Uncertainty principles compared for a linear-plus-quadratic potential in five dimensions

(a) A particle in five dimensions has H = −∇² + V with V = 2r² + r/2 (ħ²/2m = 1). E₀ is its lowest energy. Find which inequalities for the kinetic energy T bound E₀, and how well.
(b) E₀ is its lowest energy with angular momentum ℓ = 1. The rest is as in (a).
(c) E₀ is its lowest energy with angular momentum ℓ = 2. The rest is as in (a).

Bounds are rounded outwards (lower ones down, upper ones up). Gaps and percentages come from the rounded numbers as printed.

(a) The ground state has no node, so work among radial states. Here ∇²ψ = ψ″ + 4ψ′/r, with weight r⁴.

The radial field r^q has divergence (q + 4)r^(q − 1), so Cauchy–Schwarz gives 4T⟨r^(2q)⟩ ≥ (q + 4)²⟨r^(q − 1)⟩². The power means ⟨r^k⟩^(1/k) grow with k.

Hardy, q = −1. T ≥ (9/4)⟨1/r²⟩, so H ≥ U = 2r² + r/2 + 9/(4r²), and
  r²(U − 19/4) = 2r⁴ + r³/2 − 19r²/4 + 9/4 = (r − 1)²(2r² + 9r/2 + 9/4) ≥ 0
gives E₀ ≥ 19/4 = 4.75.

Coulomb, q = 0. With s = 1/⟨1/r⟩, T ≥ 4/s², while ⟨r²⟩ ≥ s² and ⟨r⟩ ≥ s. So ⟨H⟩ ≥ F = 2s² + s/2 + 4/s², and
  s²(F − 187/30) = 2s⁴ + s³/2 − 187s²/30 + 4 = s(s − 7/6)²(2s + 31/6) + (31/10)(s − 245/216)² + 1093/93312 ≥ 0
gives E₀ ≥ 187/30 > 6.2333.

Intermediate, q = 1/2. With s = ⟨r⟩, ⟨1/√r⟩² ≥ 1/s and T ≥ 81/(16s²), while ⟨r²⟩ ≥ s² and ⟨r⟩ = s. So ⟨H⟩ ≥ F = 2s² + s/2 + 81/(16s²), and
  s²(F − 279/40) = 2s⁴ + s³/2 − 279s²/40 + 81/16 = (s − 5/4)²(2s² + 11s/2 + 307/480) + (289/96)(s − 79/68)² ≥ 0
gives E₀ ≥ 279/40 = 6.975.

Heisenberg, q = 1. With s = √⟨r²⟩, T ≥ 25/(4s²). But ⟨r⟩ ≤ s points the wrong way for r/2, so the minimum of 2s² + s/2 + 25/(4s²), about 7.728, is not shown to be a bound. Numerically it lies above E₀.

Upper bound. The mean energy of any trial state is at least E₀. The state ψ = e^(−a²r²/2) has ⟨rⁿ⁺²⟩/⟨rⁿ⟩ = (n + 5)/(2a²) and ⟨r⟩ = 8/(3√π·a), and kinetic energy 5a²/2. So ⟨H⟩ = 5a²/2 + 5/a² + 4/(3√π·a), which has a minimum near a = 1.22, and a = 6/5 gives E₀ ≤ 18/5 + 125/36 + 10/(9√π) < 7.6991.

So 6.9750 ≤ E₀ ≤ 7.6991, a gap of 9.4% of the zero-point energy. Numerically (uncertified) E₀ ≈ 7.69658. On the same scale the lower bounds 4.7500, 6.2333 and 6.9750 miss it by 38%, 19% and 9.4%, and the upper by 0.033%.

(b) Writing ψ = rYf(r), with Y a spherical harmonic, makes f a radial function in 7 dimensions, with ∇²f = f″ + 6f′/r and weight r⁶.

The radial field r^q has divergence (q + 6)r^(q − 1), so Cauchy–Schwarz gives 4T⟨r^(2q)⟩ ≥ (q + 6)²⟨r^(q − 1)⟩².

Hardy, q = −1. T ≥ (25/4)⟨1/r²⟩, so H ≥ U = 2r² + r/2 + 25/(4r²), and
  r²(U − 23/3) = 2r⁴ + r³/2 − 23r²/3 + 25/4 = (r − 4/3)²(2r² + 35r/6 + 1/3) + 4(r − 32/27)² + 113/2916 ≥ 0
gives E₀ ≥ 23/3 > 7.6666.

Coulomb, q = 0. With s = 1/⟨1/r⟩, T ≥ 9/s², while ⟨r²⟩ ≥ s² and ⟨r⟩ ≥ s. So ⟨H⟩ ≥ F = 2s² + s/2 + 9/s², and
  s²(F − 55/6) = 2s⁴ + s³/2 − 55s²/6 + 9 = (s − 7/5)²(2s² + 61s/10 + 1839/800) + (4067/2400)(s − 57/35)² ≥ 0
gives E₀ ≥ 55/6 > 9.1666.

Intermediate, q = 1/2. With s = ⟨r⟩, ⟨1/√r⟩² ≥ 1/s and T ≥ 169/(16s²), while ⟨r²⟩ ≥ s² and ⟨r⟩ = s. So ⟨H⟩ ≥ F = 2s² + s/2 + 169/(16s²), and
  s²(F − 159/16) = 2s⁴ + s³/2 − 159s²/16 + 169/16 = s(s − 3/2)²(2s + 13/2) + (81/16)(s − 13/9)² ≥ 0
gives E₀ ≥ 159/16 = 9.9375.

Heisenberg, q = 1. With s = √⟨r²⟩, T ≥ 49/(4s²). But ⟨r⟩ ≤ s points the wrong way for r/2, so the minimum of 2s² + s/2 + 49/(4s²), about 10.68, is not shown to be a bound.

Upper bound. The state f = e^(−a²r²/2) has ⟨rⁿ⁺²⟩/⟨rⁿ⟩ = (n + 7)/(2a²) and ⟨r⟩ = 16/(5√π·a), and kinetic energy 7a²/2. So ⟨H⟩ = 7a²/2 + 7/a² + 8/(5√π·a), which has a minimum near a = 1.21, and a = 6/5 gives E₀ ≤ 126/25 + 175/36 + 4/(3√π) < 10.6534.

So 9.9375 ≤ E₀ ≤ 10.6534, a gap of 6.7% of the height above the bottom of the well. Numerically (uncertified) E₀ ≈ 10.65133. On the same scale the lower bounds 7.6666, 9.1666 and 9.9375 miss it by 28%, 14% and 6.7%, and the upper by 0.019%.

(c) Writing ψ = r²Yf(r), with Y a spherical harmonic, makes f a radial function in 9 dimensions, with ∇²f = f″ + 8f′/r and weight r⁸.

The radial field r^q has divergence (q + 8)r^(q − 1), so Cauchy–Schwarz gives 4T⟨r^(2q)⟩ ≥ (q + 8)²⟨r^(q − 1)⟩².

Hardy, q = −1. T ≥ (49/4)⟨1/r²⟩, so H ≥ U = 2r² + r/2 + 49/(4r²), and
  r²(U − 85/8) = 2r⁴ + r³/2 − 85r²/8 + 49/4 = (r − 3/2)²(2r² + 13r/2 + 3/8) + 4(r − 27/16)² + 1/64 ≥ 0
gives E₀ ≥ 85/8 = 10.625.

Coulomb, q = 0. With s = 1/⟨1/r⟩, T ≥ 16/s², while ⟨r²⟩ ≥ s² and ⟨r⟩ ≥ s. So ⟨H⟩ ≥ F = 2s² + s/2 + 16/s², and
  s²(F − 145/12) = 2s⁴ + s³/2 − 145s²/12 + 16 = s(s − 5/3)²(2s + 43/6) + (25/4)(s − 8/5)² + 5s/54 ≥ 0
gives E₀ ≥ 145/12 > 12.0833.

Intermediate, q = 1/2. With s = ⟨r⟩, ⟨1/√r⟩² ≥ 1/s and T ≥ 289/(16s²), while ⟨r²⟩ ≥ s² and ⟨r⟩ = s. So ⟨H⟩ ≥ F = 2s² + s/2 + 289/(16s²), and
  s²(F − 103/8) = 2s⁴ + s³/2 − 103s²/8 + 289/16 = (s − 17/10)²(2s² + 73s/10 + 1169/200) + (8/25)(s − 153/80)² ≥ 0
gives E₀ ≥ 103/8 = 12.875.

Heisenberg, q = 1. With s = √⟨r²⟩, T ≥ 81/(4s²). But ⟨r⟩ ≤ s points the wrong way for r/2, so the minimum of 2s² + s/2 + 81/(4s²), about 13.61, is not shown to be a bound.

Upper bound. The state f = e^(−a²r²/2) has ⟨rⁿ⁺²⟩/⟨rⁿ⟩ = (n + 9)/(2a²) and ⟨r⟩ = 128/(35√π·a), and kinetic energy 9a²/2. So ⟨H⟩ = 9a²/2 + 9/a² + 64/(35√π·a), which has a minimum near a = 1.21, and a = 6/5 gives E₀ ≤ 162/25 + 25/4 + 32/(21√π) < 13.5898.

So 12.8750 ≤ E₀ ≤ 13.5898, a gap of 5.3% of the height above the bottom of the well. Numerically (uncertified) E₀ ≈ 13.58809. On the same scale the lower bounds 10.6250, 12.0833 and 12.8750 miss it by 22%, 11% and 5.2%, and the upper by 0.013%.